The vorticity at which a superconducting ring nucleates in a non-uniform field

The linearized Ginzburg–Landau operator H = (−i∇ − A)² + 4r² acts on the continuum ring 1/2 < r < 1, with ψ = 0 at r = 1/2 and ∂ψ/∂r = 0 at r = 1. The field is B = −2 + 4r², in the hole too, plus a line of 0.25 flux quanta at the centre, so A_φ = 0.25/r − r + r³. Which angular factor e^(imφ) has the lowest level E, and what is E?

Bounds are rounded outwards (lower ones down, upper ones up). Gaps come from the printed numbers.

The enclosed flux is Φ = 0.25 − r² + r⁴ quanta, and sector m has the potential (m − Φ)²/r² + 4r². Since 0 ≤ Φ ≤ 0.25, any m < 0 or m > 1 has a higher potential everywhere than the nearer of those two, and can't be lowest. Put r = 1/2 + ½x and call the radial function f(x). For f > 0 obeying the boundary conditions, a sector's lowest level lies within the range of Hf/f (Barta). When its numerator and denominator are expanded in x^j(1 − x)^(n − j), with n the larger degree, Hf/f is a weighted mean of the ratios of their coefficients. Numerical solutions suggest separating the sectors at 11.1.

m = 0: Hf = [−(256 + 512x + 256x²)f″ − (256 + 256x)f′ + (65 + 248x + 404x² + 248x³ + 38x⁴ + 8x⁵ + 20x⁶ + 8x⁷ + x⁸)f]/(64 + 128x + 64x²), with f′(1) = 0.
  f = x(54 − 27x − 4x² + 3x³), f′ = 54 − 54x − 12x² + 12x³,
  Hf/f = (37302 + 45429x + 2572x² − 10601x³ − 5516x⁴ − 374x⁵ + 1456x⁶ − 26x⁷ − 218x⁸ + x⁹ + 20x¹⁰ + 3x¹¹)/(3456 + 5184x − 256x² − 2048x³ + 128x⁴ + 192x⁵).
The ratios are 37302/3456 ≈ 10.79, 455751/43200 ≈ 10.55, 2508472/241664 ≈ 10.38, 8211682/799168 ≈ 10.28, 17763408/1737088 ≈ 10.23, 26653848/2607552 ≈ 10.22, 28295424/2759936 ≈ 10.25, 21240336/2060864 ≈ 10.31, 11042400/1064448 ≈ 10.37, 3783984/362368 ≈ 10.44, 768640/73216 ≈ 10.50, 70048/6656 ≈ 10.52, all below 11.1.

m = 1: Hf = [−(256 + 512x + 256x²)f″ − (256 + 256x)f′ + (289 + 376x + 340x² + 120x³ + 6x⁴ + 8x⁵ + 20x⁶ + 8x⁷ + x⁸)f]/(64 + 128x + 64x²).
  f = x(128 − 64x + 2x² − 9x³ + 6x⁴), f′ = 128 − 128x + 6x² − 36x³ + 30x⁴,
  Hf/f = (99456 + 115136x + 49218x² − 40505x³ − 46282x⁴ + 76x⁵ + 3020x⁶ + 426x⁷ − 380x⁸ − 180x⁹ + 50x¹⁰ + 39x¹¹ + 6x¹²)/(8192 + 12288x + 128x² − 4416x³ − 640x⁴ + 192x⁵ + 384x⁶).
The ratios are 99456/8192 ≈ 12.14, 1308608/110592 ≈ 11.83, 7879810/675968 ≈ 11.66, 28664475/2474944 ≈ 11.58, 70032143/6047936 ≈ 11.58, 120841832/10394560 ≈ 11.63, 150731192/12886208 ≈ 11.70, 136689640/11611456 ≈ 11.77, 89267720/7548224 ≈ 11.83, 40855328/3452736 ≈ 11.83, 12405696/1055168 ≈ 11.76, 2236208/193536 ≈ 11.55, 180080/16128 ≈ 11.17, all above 11.1.

So the ground state has m = 0. Polynomials fitted to flatten Hf/f about the numerical energies, checked exactly, for it and for m = 1, which lies about 1.23 higher:
degree | E ≥ | E ≤ | m = 1 level ≥ | ≤ | E's gap/splitting | seconds
3 | 8.8 | 12.1 | 11.1 | 12.6 | 2.7 | 0.01
4 | 10.22 | 10.74 | 11.1 | 12.7 | 0.42 | 0.02
6 | 10.371 | 10.416 | 11.582 | 11.674 | 0.037 | 0.02
8 | 10.3922 | 10.3936 | 11.6235 | 11.6276 | 0.0011 | 0.03
11 | 10.392891 | 10.392903 | 11.625515 | 11.625551 | 9.8e-6 | 0.04

The candidate sectors' lowest levels are about 10.393 (m = 0) and 11.626 (m = 1).

The lowest sector as B is scaled, with the flux line fixed:
factor | m | lower | upper
0.3 | 0 | 10.4342 | 10.4343
0.55 | 0 | 10.4134 | 10.4135
0.85 | 0 | 10.3973 | 10.3974
1 | 0 | 10.3928 | 10.3930
1.1 | 0 | 10.3913 | 10.3914
So E is lower at factor 0.55 than at 0.3, although the field is stronger.